Is there a gap in a qutrit chain with the moves 01 ↔ 10 and 02 ↔ 20?

Each site of an infinite chain has the states |0⟩, |1⟩, |2⟩, and H = Σhᵢ, where hᵢ acts on 2 consecutive sites as P₁ + P₂ + (1/2)P₃, with orthogonal projectors on
P₁: 2|01⟩ − |10⟩
P₂: 3|02⟩ − |20⟩
P₃: the span of |21⟩, |22⟩
Bound Δ, the infimum of the positive spectrum over all finite defects and domain walls between zero-energy states.

All bounds are rounded outwards (lower ones down, upper ones up). The percentage after “at least” comes from the printed bounds, and is rounded down.

The moves conserve the counts N(1) and N(2). Up to period 3, the repeating patterns on which no term acts are 0 and 1.

Upper bounds. H maps a finite defect in such patterns only to other shapes and positions of it, and any positive level among these is at least Δ (z is the Bloch phase per step, tried at ±1). A search of hundreds of defects for low levels gave these examples:
- …000 2 000… only hops, in steps of 1. On it 10H = 10 − 3z − 3z⁻¹. At z = 1 this is 2/5.
- …000 1 000… only hops, in steps of 1. On it 5H = 5 − 2z − 2z⁻¹. At z = 1 this is 1/5.

On 3 sites, h₁+h₂ splits the strings on which it acts into connected classes:
001 010 100 (and 1 more with this spectrum): [[4,−2,0], [−2,5,−2], [0,−2,1]]/5, eigenvalues 0, 3/5, 7/5
002 020 200: [[9,−3,0], [−3,10,−3], [0,−3,1]]/10, eigenvalues 0, 7/10, 13/10
012 102 120: [[8,−4,0], [−4,11,−3], [0,−3,1]]/10, characteristic polynomial x(50x² − 100x + 41), eigenvalues 0, (10 − 3√2)/10, (10 + 3√2)/10
021 201 210: [[14,−3,0], [−3,9,−4], [0,−4,7]]/10, characteristic polynomial 200x³ − 600x² + 524x − 119, eigenvalues 0.353, 1.07, 1.58
022 202 220: [[14,−3,0], [−3,10,−3], [0,−3,6]]/10, characteristic polynomial (x − 1)(50x² − 100x + 33), eigenvalues (10 − √34)/10, 1, (10 + √34)/10
121 (and 3 more with this spectrum): 1/2
221 (and 1 more with this spectrum): 1

Lower bounds. Let εₘ be the least nonzero level of m consecutive terms with open ends. Terms more than 1 apart commute, so their products are ≥ 0, and ‖h‖ ≤ 1. Squaring the block and adding its translates, as Knabe did, then gives Δ ≥ (mεₘ − 1)/(m − 1). Gosset and Mozgunov's weights j(m + 1 − j) on the terms give (ε₇ − 1/12) at m = 7. A semidefinite program also finds a γ for which H² − γH splits into positive m-term pieces and positive distant products, so Δ ≥ γ.
m | largest matrix | εₘ ≥ | in the class of | Knabe | Gosset–Mozgunov | unknowns in the program | γ | seconds
2 | 3 | 0.3529 | 021 | none | none | 4 | 0.199999 | 0.04
3 | 6 | 0.2962 | 0021 | none | none | – | not run | 0.02
4 | 10 | 0.2675 | 00021 | 7/300 | 9/112 | – | not run | 0.04
5 | 20 | 0.2506 | 000021 | 0.0632 | 0.117 | – | not run | 0.09
6 | 35 | 0.2396 | 0000021 | 0.0875 | 0.137 | – | not run | 0.2
7 | 70 | 0.2320 | 00000021 | 0.104 | 0.148 | – | not run | 0.4

A short certificate, checked exactly, is M = {h₁,h₂} + ΣᵢΣ_P aᵢ(P) g(P) Pᵢ ≥ 0, where h = Σg(P) P:
projector | g | a₁, a₂ | g − Σa
P₁ | 1 | 2/5, 2/5 | 1/5
P₂ | 1 | 1/3, 7/15 | 1/5
P₃ | 1/2 | 1/4, 1/20 | 1/5
The anticommutators have total weight 1 at distance 1, as in H², and farther terms commute and have products ≥ 0. So the translates of M add up to at most H² − (1/5)H, and Δ ≥ 1/5. On each class of connected states on which a term acts, M is
001 010 100 (and 1 more with this spectrum): [[8,−12,4], [−12,18,−6], [4,−6,2]]/25, eigenvalues 0 (×2), 28/25
002 020 200: [[126,−123,27], [−123,158,−39], [27,−39,10]]/300, characteristic polynomial x(90000x² − 88200x + 5369), eigenvalues 0, 0.0652, 0.915
012 102 120: [[48,−78,18], [−78,129,−30], [18,−30,7]]/150, characteristic polynomial x(7500x² − 9200x + 41), eigenvalues 0, 0.00447, 1.22
021 201 210: [[735,−294,72], [−294,308,−240], [72,−240,243]]/600, eigenvalues 0.00118, 0.590, 1.55
022 202 220: [[735,−312,54], [−312,380,−192], [54,−192,163]]/600, eigenvalues 0.0456, 0.512, 1.57
121 (and 1 more with this spectrum): 1/40
211 (and 1 more with this spectrum): 1/8
221 (and 1 more with this spectrum): 13/20

The certificate meets the last defect's level, so Δ = 1/5 exactly. The level ε₇ exceeds Δ by at least 16%.